A moment bootstrap for the two-orbital Kanamori model on the triangular lattice at n = 4/3

Spin-½ electrons move on an infinite two-dimensional lattice. Each site i also has a second orbital, labelled i′. The bond vectors, in the lattice basis, are (1,0), (0,1), (1,1). Each site has six bonds.

  H = Σ_bonds [−t T_ij − t′ T_i′j′] + Σ_sites [U d_i + U₂ d_i′ + U′ n_i n_i′ − J_H(2 S_i·S_i′ + (1/2) n_i n_i′ − P_ii′)],

with T_ij = Σ_σ (c†_iσ c_jσ + h.c.), n_i = n_i↑ + n_i↓, d_i = n_i↑ n_i↓, S_i the spin at i and P_ij = c†_i↑ c†_i↓ c_j↓ c_j↑ + h.c. Here t = 1, t′ = 0.5, U = 4, U₂ = 4, U′ = 3.2 and J_H = 0.4. There are n = 4/3 electrons per site, and e is the ground-state energy per site. Which families of operators raise the lower bound on e most?

Bounds on e are rounded outwards (lower ones down, upper ones up). Gaps and percentages come from the rounded bounds.

For any operators O_a, the matrix ⟨O_a† O_b⟩ is positive semidefinite. The expectation values (moments) of a ground state averaged over the symmetries of H obey this. So the least energy of all symmetric moments that do, and that have the given density, is a lower bound, which a sum of squares certifies. Sites are named by position, so 10 is the site at (1,0). The equations of motion
  [c↑(11), H] = −[c↑(00) + c↑(01) + c↑(10) + c↑(12) + c↑(21) + c↑(22)] + 4 n↓(11) c↑(11) + 3 n(11′) c↑(11) − 0.4(S(11′)·σ c(11))↑ + 0.4 c†↓(11) c↓(11′) c↑(11′),
  [c↑(11′), H] = −0.5 [c↑(00′) + c↑(01′) + c↑(10′) + c↑(12′) + c↑(21′) + c↑(22′)] + 4 n↓(11′) c↑(11′) + 3 n(11) c↑(11′) − 0.4(S(11)·σ c(11′))↑ + 0.4 c†↓(11′) c↓(11) c↑(11)
suggest which O to try, with σ the Pauli matrices.

Positive density matrices on single bonds, kept throughout, give e ≥ −5.1483. At that optimum the amplitudes g = ⟨c†_i↑ c_j↑⟩ around the unprimed orbital of a site have Σg² = 6 × 0.491² ≈ 1.446, above Pauli's limit ⟨n↑⟩(1 − ⟨n↑⟩) = 0.500 × 0.500 ≈ 0.250. Operators are taken from windows: those of radius 0 and 1, counted in bonds, around the sites 00 01 hold 2 and 10 sites. Taking as O every c_i and c†_i in the largest window gives −2.3809. That optimum has Σg² = 6 × 0.1894² ≈ 0.215. The orbital is empty, spin up, spin down or doubly occupied with probabilities 0.328, 0.3265, 0.3265 and 0.019, for which Cauchy–Schwarz allows 0.3265(√0.328 + √0.019)² ≈ 0.165, so no state has these moments. Adding all on-site c†cc gives −1.7696.

Upper bounds come from trial states. Uncorrelated sites, filled at random so as to minimize just the on-site terms, have energy 14/15. A Hartree–Fock state in a tripled cell (local spins up to 0.34 per orbital, hardly any net spin, orbital occupations that differ by up to 0.54 on equivalent sites) gives e ≤ −0.8941. Separate strips holding 11/15 of the bonds, in matrix-product states of bond dimension 50, give e ≤ −0.5070. A gap is the distance from a lower bound to −0.8941, relative to the energy 14/15 + 0.8941 ≈ 1.8274 gained over the uncorrelated sites.

Each round now tries every remaining family and keeps the best. One-site operators fill the window of radius 1, and the others that of radius 0, which has 1 bond. Here a pair i, j is a bond; ñ_i = n_i − 1; b_iσ = (2n_i,−σ − 1)c_iσ. Adjoints and all spin components are included, and an index may be primed. A ground state also has ⟨[H, O]⟩ = 0, which is tried for number-conserving O of low degree whose equation needs no new moments. Each entry is the rise of the rounded lower bound, in percent of the distance 0.8755 from −1.7696 to the upper bound, and 0 stands for anything under 0.05.
family | new moments at first | round 1 | round 2 | round 3 | round 4
{n_i, n_i², S_i S_i′, c†_i c_i′, S_i, c†_i c_j} | 254 | 0 | 0.1 | 0.1 | 0
{c_i c_i, c_i c_j} | 70 | 0 | 0 | 0 | 0
ñ_i c_j | 194 | 0.1 | 0.3 | 0.3 | kept
S_i c_j | 234 | 0.3 | 0.4 | kept | kept
c†_i c_j c_j | 194 | 0.4 | kept | kept | kept
S_i S_j | 0 | 0 | 0 | 0 | 0
ñ_i ñ_j | 0 | 0 | 0 | 0 | 0
{c†_i b_j, b†_i b_j} | 0 | 0 | 0 | 0 | 0
S_i b_j | 234 | 0.3 | 0.3 | 0.1 | 0.1
ñ_i b_j | 194 | 0.2 | 0.4 | 0.3 | 0.2
⟨[H, O]⟩ = 0 | 0 | 0 | 0 | 0 | 0

In the ladder each row adds to those above it. The last columns are some uncertified means at one optimum. Sums and limits use their unrounded values.
added | moments | largest matrix | seconds for this solve alone | lower bound | gap | d_i | d_i′ | n_i n_i′ | T_ij | T_i′j′ | Σg² | its Cauchy–Schwarz limit
bonds only | 512 | 36 | 0.5 | −5.1483 | 233% | 0.214 | 0.0002 | 0.292 | 1.963 | 0.654 | 1.446 | 0.245
c_i | 524 | 36 | 0.7 | −2.3809 | 81% | 0.019 | 0.015 | 0.311 | 0.758 | 0.754 | 0.215 | 0.165
on-site c†cc | 744 | 100 | 2 | −1.7696 | 48% | 0.066 | 0.044 | 0.306 | 0.701 | 0.672 | 0.184 | 0.211
c†_i c_j c_j | 938 | 108 | 4 | −1.7661 | 48% | 0.067 | 0.044 | 0.306 | 0.702 | 0.673 | 0.185 | 0.212
S_i c_j | 1172 | 116 | 3 | −1.7627 | 48% | 0.067 | 0.044 | 0.306 | 0.701 | 0.672 | 0.184 | 0.212
ñ_i c_j | 1366 | 124 | 4 | −1.7597 | 47% | 0.067 | 0.045 | 0.306 | 0.700 | 0.672 | 0.184 | 0.212
ñ_i b_j | 1536 | 132 | 5 | −1.7576 | 47% | 0.067 | 0.045 | 0.308 | 0.701 | 0.673 | 0.184 | 0.212
A spin with six neighbours has Σ_j S_i·S_j ≥ −2. In the row 'on-site c†cc', the unprimed orbital of a site holds a spin with probability 0.533, which allows −1.066, yet the sum is −1.266. The later rows respect this to 0.01 on that orbital.

From the bound −1.7576 after round 4, leaving out c_i costs 2.3937; on-site c†cc costs 0.4757; c†_i c_j c_j costs 0.0041; ñ_i c_j costs 0.0029; ñ_i b_j costs 0.0021; S_i c_j costs 0.0015.

The gap 0.8635 of the best bound splits among the terms of H by the difference of their uncertified means:
term | coefficient per site | mean in the bound | in the best trial state | part of the gap
d_i | 4 | 0.067 | 0.117 | 0.200
n_i n_i′ | 3 | 0.308 | 0.399 | 0.273
T_ij | −3 | 0.701 | 0.658 | 0.129
T_i′j′ | −1.5 | 0.673 | 0.511 | 0.243
Three smaller terms, not listed, make up 0.019.

Result: −1.7576 ≤ e ≤ −0.8941, a gap of 47%.